Ground-state energy of a 6:2:1 mixture of parallel dipoles with Z = 1, 2 and 20 in 2 dimensions

Classical parallel dipoles of the species P, Q and R, with moments Z = 1, 2 and 20, fill a plane in the proportions 6:2:1. The pair energy is Z_i Z_j/r³. The dipoles are normal to the plane, and there is one per unit area on average. Bound E₀, the infimum of the energy per formula unit P₆Q₂R over all periodic arrangements, with any cell.

Bounds are rounded outwards (lower ones down, upper ones up). Gaps and other differences come from the printed bounds.

Write 1/r³ = (2/√π) ∫ √τ exp(−τr²) dτ. Each Gaussian is nonnegative and so is its transform, so it contributes at least the larger of 0 and ½[100π/τ − 414], from the mean density and ΣZ² = 414. They cross at τ = (50/207)π. Integrating gives Onsager's smearing bound, E₀ ≥ (4π/3) × 414 × (50/207)^(3/2) ≥ 205.8.

A crystal with the energy ε per particle at density 1 has ερ^(3/2) at density ρ. Coexisting crystals at equal pressure then have the mean energy ⟨ε^(2/5)⟩^(5/2), so the table gives ε^(2/5). It has the pure crystals and the best compounds tried (overall or for this composition), whose free parameters are tuned within a range.
formula | structure type | if unmixed | change | value, at most
P | triangular | – | – | 1.816362
Q | triangular | – | – | 3.162470
R | triangular | – | – | 19.953834
P₂R | double rows (b/a = 2) | 7.862186 | −0.18 | 7.685229
P₂R | centred honeycomb | 7.862186 | −0.18 | 7.685262
Q₂R | double rows (b/a = 2.34) | 8.759591 | −0.17 | 8.588457
P₄R | squares in squares | 5.443856 | −0.18 | 5.267396
Q₄R | squares in squares | 6.520743 | −0.15 | 6.366827
P₆R | triangles in triangles | 4.407429 | −0.18 | 4.232272
Q₆R | triangles in triangles | 5.561236 | −0.11 | 5.449051
The lowest combination with the right composition is 2 Q + P₆R, with E ≤ 287.02. Here P₆R is p6mm with a = 2.926, R at (0, 0), P at (0.424, 0.848).

More generally, replace each pair energy by a smooth h_ij(r) that is no larger. If the matrix of Fourier transforms ĥ_ij(k) is positive semidefinite, the sum of h over all pairs and self-pairs is a sum of squares over k, so keeping k = 0 alone gives E₀ ≥ [Σ n_i n_j ĥ_ij(0)/9 − Σ n_i h_ii(0)]/2, where n = 6, 2, 1. A semidefinite program takes h_ij as a Gaussian-smoothed pair energy plus a polynomial in r² times a Gaussian, and interval arithmetic verifies it. Its dual is the relaxed optimum, a set of neighbour shells (uncertified, and counted only above 0.02 neighbours) that no crystal need have. The table has the nearest shell of the pairs with R. Gaps are relative to the size of the upper bound.
method | R around P | R around Q | R around R | lower bound | gap | seconds (per Gaussian width)
Gaussians | – | – | – | 205.8 | 28% | –
degree 3 | 2.24 at 1.47 | 17.4 at 1.91 | – | 277.12 | 3.4% | 0.9
degree 7 | 1.59 at 1.46 | 0.99 at 1.65 | – | 283.44 | 1.2% | 1.6
degree 15 | 1.47 at 1.45 | 0.95 at 1.61 | 4.28 at 3.08 | 283.66 | 1.2% | 3.5
degree 25 | 1.47 at 1.45 | 0.93 at 1.61 | 3.69 at 3.04 | 283.67 | 1.2% | 6.8
So 283.67 ≤ E₀ ≤ 287.02. For comparison, Q has 6 Q around Q at 0.96; P₆R has 1 P around P at 0.77, 2 R around P at 1.51 and 6 R around R at 2.93.

Do the species mix? For one species with Z = 1 at density 1, the same method proves an energy ε of at least 4.4463725 per particle. By scaling, a fully separated state, whatever its crystals, has E ≥ 9[Σ n (Z²ε)^(2/5)/9]^(5/2) ≥ 312.11, and the pure crystals above give E ≤ 312.12. The combination above is lower, so mixing saves between 25.09 and 28.45 per formula unit.